The binding threshold of a well with an algebraic tail in two dimensions

(a) A particle in two dimensions has H = −∇² + V with V = gP and P = 1/(1 + r²) − 5/(1 + r²)² (ħ²/2m = 1). Enclose the coupling g* > 0 above which it has a negative level with angular momentum ℓ = 1.
(b) As in (a), with ℓ = 2.
(c) As in (a), with ℓ = 3.

(a) Writing ψ = re^(iθ)f(r) makes f a radial function in 4 dimensions, with ∇²f = f″ + 3f′/r and weight r³. Put y = 1/(1 + r²) ∈ (0, 1], so that y′ = −2ry², r² = 1/y − 1 and P = y − 5y². For real W(r), integrating ‖f′ + Wf‖² by parts gives H = A†A + U, with A = d/dr + W and U = V + div W − W², where div W = W′ + 3W/r. As A†A ≥ 0, H ≥ inf U, and a number lies under U if the difference can be written with no negative term. If U ≥ 0 at some g, nothing binds there or at any smaller g.

At g = 23/8, W = 23ry/8 has
  div W = 23y/4 + 23y²/4 and W² = 529y/64 − 529y²/64
  U = 23y/64 − 23y²/64 = (23/64)y(1 − y) ≥ 0
so g* ≥ 23/8.

Take f = φ = y^(3/2). Averaging over the normalized φ², ⟨yⁿ⁺¹⟩/⟨yⁿ⟩ = (n + 1)/(n + 3), so ⟨y⟩ = 1/3 and ⟨y²⟩ = 1/6. Then
  kinetic = ⟨9y − 9y²⟩ = 3 − 3/2 = 3/2
  potential/g = ⟨y − 5y²⟩ = 1/3 − 5/6 = −1/2
so it binds once g > (3/2)/(1/2) = 3, and g* ≤ 3.

So 2.875 ≤ g* ≤ 3.000, a gap of 4.2% of g* itself. Numerically (uncertified) g* ≈ 3.0000. On the same scale the lower bound misses it by 4.2%, and the upper by under 0.01%.

(b) Writing ψ = r²e^(2iθ)f(r) makes f a radial function in 6 dimensions, with ∇²f = f″ + 5f′/r and weight r⁵. For real W(r), integrating ‖f′ + Wf‖² by parts gives H = A†A + U, with A = d/dr + W and U = V + div W − W², where div W = W′ + 5W/r.

At g = 8, W = 16ry/3 has
  div W = 64y/3 + 32y²/3 and W² = 256y/9 − 256y²/9
  U = 8y/9 − 8y²/9 = (8/9)y(1 − y) ≥ 0
so g* ≥ 8.

Take f = φ = y^(11/4). Averaging over the normalized φ², ⟨yⁿ⁺¹⟩/⟨yⁿ⟩ = (2n + 5)/(2n + 11), so ⟨y⟩ = 5/11 and ⟨y²⟩ = 35/143. Then
  kinetic = ⟨121y/4 − 121y²/4⟩ = 55/4 − 385/52 = 165/26
  potential/g = ⟨y − 5y²⟩ = 5/11 − 175/143 = −10/13
so it binds once g > (165/26)/(10/13) = 33/4, and g* ≤ 33/4 = 8.25.

So 8.000 ≤ g* ≤ 8.250, a gap of 3.0% of g* itself. Numerically (uncertified) g* ≈ 8.2500. On the same scale the lower bound misses it by 3.0%, and the upper by under 0.01%.

(c) Writing ψ = r³e^(3iθ)f(r) makes f a radial function in 8 dimensions, with ∇²f = f″ + 7f′/r and weight r⁷. For real W(r), integrating ‖f′ + Wf‖² by parts gives H = A†A + U, with A = d/dr + W and U = V + div W − W², where div W = W′ + 7W/r.

At g = 31/2, W = 31ry/4 has
  div W = 93y/2 + 31y²/2 and W² = 961y/16 − 961y²/16
  U = 31y/16 − 31y²/16 = (31/16)y(1 − y) ≥ 0
so g* ≥ 31/2.

Take f = φ = y⁴. Averaging over the normalized φ², ⟨yⁿ⁺¹⟩/⟨yⁿ⟩ = (n + 4)/(n + 8), so ⟨y⟩ = 1/2 and ⟨y²⟩ = 5/18. Then
  kinetic = ⟨64y − 64y²⟩ = 32 − 160/9 = 128/9
  potential/g = ⟨y − 5y²⟩ = 1/2 − 25/18 = −8/9
so it binds once g > (128/9)/(8/9) = 16, and g* ≤ 16.

So 15.50 ≤ g* ≤ 16.00, a gap of 3.1% of g* itself. Numerically (uncertified) g* ≈ 16.000. On the same scale the lower bound misses it by 3.1%, and the upper by under 0.01%.